Three bosons in a triple well, in one dimension

Three bosons (ħ = m = 1) move in the continuum on the whole line, in the potential v(x) = −6 exp(−(x + 2)²) − 6 exp(−x²) − 7 exp(−(x − 2)²). They have the Rydberg-dressed repulsion w(r) = 1/[1 + r⁶]. E is the lowest level, and E′ the second level.

Bounds, including those on v and orbital energies, are rounded outwards (lower ones down, upper ones up). Gaps come from the printed numbers.

Cutting the line at ±5 with Neumann conditions can only lower E, and v ≥ −0.001 outside. With one, two or three particles out there, their repulsion dropped and the rest bounded as below, the energy is at least −10.936 − 0.001 = −10.937, −5.719 − 2 × 0.001 = −5.721 or −3 × 0.001 = −0.003. So a lower bound for |x| < 5 holds on the whole line, up to −10.937.

Inside the cuts, orbitals 1 to 3 have energies of at least −5.719, −5.152, −4.661. Dropping w gives E ≥ −3 × 5.719 = −17.157.

A preliminary trial state gives E ≤ −15.83. Bazley's inequality w ≥ P[P(w + c)⁻¹P]⁻¹P − c holds for any projection P and shift c > 0. If P keeps the orbital products with energy under the cutoff −15.83 + 3c, all others stay at or above −15.83, and a finite matrix gives the bound. Projected singly, the pairs in the orbitals (1,1,1), even or odd under exchange, would trade means for harmonic means:
pair | number | ⟨w⟩ | 1/⟨1/(w + 0.05)⟩ − 0.05
(1,1) even | 3 | 0.711 | 0.252
First order is about −17.157 + 3 × 0.711 ≈ −15.024. The cutoff −15.68 keeps four states and gives −16.273. The best trial state's main configurations in the first eight orbitals have these uncertified weights.
orbitals | energy | in that matrix's lowest state | in the best trial state
(1,1,2) | −2 × 5.719 − 5.152 = −16.590 | 0.5955 | 0.6041
(1,1,1) | −3 × 5.719 = −17.157 | 0.4001 | 0.2380
(1,1,3) | −2 × 5.719 − 4.661 = −16.099 | 0.0001 | 0.0940
(2,2,2) | −3 × 5.152 = −15.456 | left out | 0.0163
(1,2,3) | −5.719 − 5.152 − 4.661 = −15.532 | left out | 0.0140
(1,3,3) | −5.719 − 2 × 4.661 = −15.041 | left out | 0.0140
(1,2,2) | −5.719 − 2 × 5.152 = −16.023 | 0.0043 | 0.0106
all others | – | under 0.0005 | 0.0090

Rayleigh–Ritz with walls at ±5 gives upper bounds, and gaps are relative to w's effect, 1.32.
c | cutoff | Neumann states | lower | upper | gap | time
0.05 | −15.68 | 4 | −16.28 | −15.75 | 40% | 40 ms
0.5 | −14.33 | 10 | −15.901 | −15.817 | 6.4% | 50 ms
1.5 | −11.33 | 32 | −15.8438 | −15.8344 | 0.71% | 60 ms
3 | −6.83 | 115 | −15.8385 | −15.8360 | 0.19% | 60 ms
5 | −0.83 | 329 | −15.8374 | −15.8362 | 0.091% | 0.14 s
10 | 14.17 | 1199 | −15.836551 | −15.836488 | 0.0048% | 1.3 s
With fewer states, Neumann cuts at ±3 give −16.045 inside and −13.636 outside, and walls there give −15.671. Neumann cuts at ±4 give −15.838 inside and −11.066 outside, and walls there give −15.835. Altogether −15.836551 ≤ E ≤ −15.836488.

The same method encloses the other states.
state | bound without w (inside the cuts) | main orbitals and weight | lower | upper | minus E
second level | −16.590 | (1,2,2), 32% | −15.429616 | −15.429537 | [0.406872, 0.407014]
third level | −16.099 | (1,2,2), 41% | −15.105670 | −15.105585 | [0.730818, 0.730966]

Other repulsions give:
w | E | E′ − E
0.1/[1 + r⁶] | [−16.94831, −16.94829] | [0.49817, 0.49821]
0.25/[1 + r⁶] | [−16.67336, −16.67329] | [0.43039, 0.43052]
0.5/[1 + r⁶] | [−16.31416, −16.31399] | [0.39554, 0.39587]
1.5/[1 + r⁶] | [−15.52929, −15.52873] | [0.51460, 0.51601]